⁴⁴Ca in the f7/2–p3/2–p1/2–f5/2 shell model with pairing and quadrupole forces, spin 0

⁴⁴Ca is modelled as four neutrons outside an inert ⁴⁰Ca core, in the finite basis of the orbits 0f7/2, 1p3/2, 1p1/2 and 0f5/2 at ε = 0, 2.1, 4 and 6.5 MeV. They interact only through pairing of time-reversed states, with G = 0.3 MeV (so that a J = 0 pair in one orbit gains (j + ½)G), and the force −0.12 MeV·(r₁r₂/b²)² P₂(cos θ₁₂) between distinct nucleons, for oscillator orbitals of length b. Bound E, the lowest of the 28 levels with spin I = 0.

Bounds are rounded outwards (lower ones down, upper ones up). Gaps come from the printed numbers, and each set of other percentages is rounded to sum to 100%, counting any unlisted rest.

Some diagonal elements of the interaction V, in MeV:
f7/2–f7/2, J = 0, 2, 4, 6: −1.78, −0.27, 0.19, 0.19
f7/2–p3/2, J = 2…5: −0.36, 0.18, 0.12, 0.27
f7/2–p1/2, J = 3, 4: 0, 0
p3/2–p3/2, J = 0, 2: −1.09, 0.29
p3/2–p1/2, J = 1, 2: 0.49, 0.10
p1/2–p1/2, J = 0: −0.30
Between J = 0 pairs in f7/2, p3/2, p1/2, f5/2, V ≈ [−1.78, −1.46, −0.60, −1.12; −1.46, −1.09, −1.11, −0.85; −0.60, −1.11, −0.30, −1.10; −1.12, −0.85, −1.10, −1.46].

Average over all determinants of (f7/2)⁴. Pair counts times means of the unrounded V are 6·0.040 for f7/2–f7/2. With Σε = 0, this centroid, taken without regard to spin, is 0.24.

H is the sum over 6 pairs of V + (ε₁ + ε₂)/3, whose lowest eigenvalues are at least −3.173 (J = 0), −0.500 (J = 2), −0.150 (J = 4) and 0.173 (J = 2). So E ≥ 6·(−3.173) ≥ −19.04. By Yang's bound one pair state holds at most 4·18/(2·20) = 9/5 pairs, so filling the multiplets gives E ≥ (9/5)·(−3.173) + (21/5)·(−0.500) ≥ −7.82.

Minimizing ⟨H⟩ over two-body density matrices that obey necessary conditions gives a lower bound. Coupled to good angular momentum, the matrix has 94 entries, with ⟨I²⟩ = 0. D, Q and G require ⟨O†O⟩ ≥ 0 for O = aa, a†a† and a†a, and T1 and T2 require ⟨O†O + OO†⟩ ≥ 0 for a†a†a† and a†a†a, in blocks labelled by the rank of O. Where a row's optimum clearly violates a block not yet imposed, one is named.
conditions | blocks, largest size | E ≥ | gap | violated eigenvalue | time
D | 7, 8 | −10.994 | 192% | G(1): −0.46 | 30 ms
DQ | 14, 8 | −10.994 | 192% | G(1): −0.46 | 50 ms
DG | 15, 13 | −3.890 | 7.3% | T2(11/2): −0.026 | 0.1 s
DQG | 22, 13 | −3.890 | 7.3% | T2(11/2): −0.026 | 0.1 s
+T1 | 31, 28 | −3.890 | 7.3% | T2(11/2): −0.026 | 0.4 s
+T2 | 41, 89 | −3.670 | 1.6% | – | 4 s
From above, seniority 0 (9 states, 9 ms) gives −3.310 and diagonalization (565 states, 30 ms) gives −3.608. So −3.670 ≤ E ≤ −3.608 MeV, with the lower bound from the +T2 row, whose own certificate isn't printed. Gaps to that upper bound are shares of 3.848 MeV, the trial state's gain below the centroid.

In the trial state, the DQG certificate's squares make up its gap of 0.282 MeV (D 51%, G 49%). Of its 8 G blocks, these matter most. Listed, from unrounded values, are the lowest eigenvalue at the DQ optimum, the MeV lost if the block is dropped, its squares' value in the trial state, and the main transitions in its leading square (where that is well determined).
block | eigenvalue | loss | value | transitions
(3) | −0.46 | 0.32 | 0.06 | 38% f5/2→f7/2, 22% f7/2→f7/2, 12% p3/2→p3/2
(5) | −0.27 | 0.17 | 0.03 | 42% p3/2→f7/2, 23% f5/2→f7/2, 13% f5/2→f5/2
(1) | −0.46 | 0.037 | 0.01 | –
(2) | −0.34 | 0.016 | 0.03 | 63% f5/2→f7/2, 16% p1/2→p3/2, 9% p3/2→f7/2
(4) | −0.27 | 0.013 | 0.01 | 41% f5/2→p3/2, 26% p1/2→f7/2, 19% f5/2→f7/2

The orbits' occupations (uncertified), and the number of pairs in the fullest J = 0 state:
optimum | f7/2 | p3/2 | p1/2 | f5/2 | pairs
DQ | 2.61 | 0.92 | 0.26 | 0.21 | 3.78
DQG | 3.43 | 0.45 | 0.06 | 0.06 | 1.57
+T1 | 3.43 | 0.45 | 0.06 | 0.06 | 1.57
+T2 | 3.49 | 0.40 | 0.05 | 0.05 | 1.51
seniority 0 | 3.58 | 0.33 | 0.04 | 0.04 | 1.59
diagonalization | 3.51 | 0.39 | 0.05 | 0.05 | 1.52

The lowest level of each of these spins, with the same H, has these two lower bounds and upper bound:
I | DQG | +T2 | E ≤
0 | −3.89 | −3.67 | −3.60
2 | −3.71 | −3.39 | −1.58
4 | −3.21 | −2.60 | −0.86
6 | −2.28 | −1.29 | −0.75
8 | −0.73 | 0.75 | 0.90
10 | 3.35 | 6.93 | 6.94
Above the I = 0 level, I = 2 lies at 0.21 to 2.09, I = 4 lies at 1.00 to 2.81 and I = 6 lies at 2.31 to 2.92 MeV, and I = 8 and 10 lie above it too.